Bounds from concavity in the periodic Anderson model on the comb at n = 9/8

Spin-½ electrons move on an infinite one-dimensional lattice with sites A and B in each cell. Each site i also has a second orbital, labelled i′. Each cell's bonds, with the far end's cell offset in brackets, are of two types:
  α (backbone): A–A(1), with t = 1
  β (teeth): A–B, with t = 2
Coordination numbers are 3 for A, and 1 for B.

  H = −Σ_bonds t T_ij + Σ_sites [U₂ d_i′ + ε′ n_i′ − v T_ii′],

with T_ij = Σ_σ (c†_iσ c_jσ + h.c.), n_i = n_i↑ + n_i↓ and d_i = n_i↑ n_i↓. Here U₂ = 2, ε′ = −1 and v = 1. There are n = 9/8 electrons per site, or 9/4 per cell, and e is the ground-state energy per site. What do energy bounds at other values of v prove about w = ⟨∂H/∂v⟩ per site, in any ground state at v = 1?

Bounds on e and w are rounded outwards (lower ones down, upper ones up), and a tiny safety margin can shift even round values. Gaps come from the printed numbers.

Here w = −0.5⟨T_ii′ on A⟩ − 0.5⟨T_ii′ on B⟩, averaged over equivalent terms. The ground state at v = 1 is a trial state at any other v, so e(v) ≤ e(1) + (v − 1)w. A lower bound at a larger v therefore limits w from below, and one at a smaller v from above.

Lower bounds come from Anderson's argument. In a symmetry-averaged state equivalent terms have equal means, so one cell of H − μ Σ (n_i + n_i′) has the same mean as any cluster operator h with the same total coefficient for each type of term. That mean is at least the lowest level of h over all particle numbers, or the sum of these if several clusters share h. The coefficients are optimized on the sites A0 B0 (I) and A0 A1 (II), and then on A0 A1 B1 A2, there with T_ij and S_i·S_j allowed on further pairs (S_i the spin at i), in 8 s a point. Sites are named by position, so B1 is site B of cell 1. Upper bounds are from matrix-product states of bond dimension up to 56. The gap between the two is given relative to the energy that the upper bound gains over uncorrelated sites, filled at random so as to minimize just the on-site terms.

At v = 1, with sites numbered from 1 as listed, the coefficients on two sites, at μ = −1.15, round to
  h on I = −0.51 T_11′ − T_22′ − 2 T_12 + d_1′ + 2 d_2′ + 0.09 n_1′ + 0.15 n_2′ + 0.48 n_1 + 1.15 n_2.
  h on II = −0.49(T_11′ + T_22′)/2 − T_12 + (d_1′ + d_2′)/2 + 0.06(n_1′ + n_2′)/2 + 0.67(n_1 + n_2)/2.
With 0, 1, 2, … electrons the lowest levels are about 0.00, −1.56, −3.097, −3.096, −2.76, −1.61, 0.06, 3.35, 6.74 on I; 0.00, −0.74, −1.484, −1.484, −1.39, −0.91, −0.35, 1.06, 2.46 on II. The proved minima give e ≥ [−3.0973 − 1.4843 − 1.15 × 2.25]/2 ≥ −3.585.

At v = 2, the coefficients on two sites, at μ = −1.68, round to
  h on I = −1.16 T_11′ − 2 T_22′ − 2 T_12 + 1.1 d_1′ + 2 d_2′ + 0.52 n_1′ + 0.68 n_2′ + 0.65 n_1 + 1.68 n_2.
  h on II = −0.84(T_11′ + T_22′)/2 − T_12 + 0.9(d_1′ + d_2′)/2 + 0.16(n_1′ + n_2′)/2 + 1.03(n_1 + n_2)/2.
The levels are about 0.00, −1.89, −3.716, −3.714, −3.31, −1.37, 0.94, 5.43, 10.16 on I; 0.00, −0.71, −1.409, −1.410, −1.26, −0.72, −0.06, 1.61, 3.28 on II. The proved minima give e ≥ [−3.7163 − 1.4096 − 1.68 × 2.25]/2 ≥ −4.453.

The table's other lower bounds, including all those on 4 sites, come from separate certificates that are not shown. Unless stated otherwise, what follows uses the better lower bound in each row.
v | lower bound, 2 sites | lower bound, 4 sites | upper bound | uncorrelated sites | gap
0 | −3.126 | −2.342 | – | – | –
0.25 | −3.166 | −2.396 | – | – | –
0.5 | −3.268 | −2.531 | −2.470 | −1.258 | 5.0%
0.75 | −3.412 | −2.714 | – | – | –
1 | −3.585 | −2.930 | −2.876 | −1.736 | 4.7%
1.5 | −3.993 | −3.403 | – | – | –
2 | −4.453 | −3.911 | −3.858 | −2.808 | 5.0%
3 | −5.455 | −4.974 | – | – | –
4 | −6.511 | −6.065 | – | – | –

The chords from v = 1 are:
  to 0: w ≤ (−2.876 + 2.342) ≤ −0.534
  to 0.25: w ≤ (−2.876 + 2.396)/0.75 ≤ −0.640
  to 0.5: w ≤ (−2.876 + 2.531)/0.5 ≤ −0.690
  to 0.75: w ≤ (−2.876 + 2.714)/0.25 ≤ −0.648
  to 1.5: w ≥ (−3.403 + 2.876)/0.5 ≥ −1.054
  to 2: w ≥ (−3.911 + 2.876) ≥ −1.035
  to 3: w ≥ (−4.974 + 2.876)/2 ≥ −1.049
  to 4: w ≥ (−6.065 + 2.876)/3 ≥ −1.063
So −1.035 ≤ w ≤ −0.690, from v = 2 and 0.5. The trial state has −0.898 (uncertified). With two sites the range is −1.212 to 0.250. The short chord to 1.5 is not the best, and over so small a step the gap 0.054 amounts to 0.11 in w.

At v = 0.5 the best chords go to 1 and 0.25: w ≥ (−2.930 + 2.470)/0.5 ≥ −0.920 and w ≤ (−2.470 + 2.396)/0.25 ≤ −0.296, against −0.700 in the trial state.
At v = 2 the best chords go to 4 and 1: w ≥ (−6.065 + 3.858)/2 ≥ −1.104 and w ≤ (−3.858 + 2.930) ≤ −0.928, against −1.037 in the trial state.
Thus w falls by at least 0.008 from v = 0.5 to 2. Concavity also fills in the table: e(1.25) is at least the average of −2.930 and −3.403, so at least −3.167, and at most −2.876 + 0.25 × (−0.690) ≤ −3.048.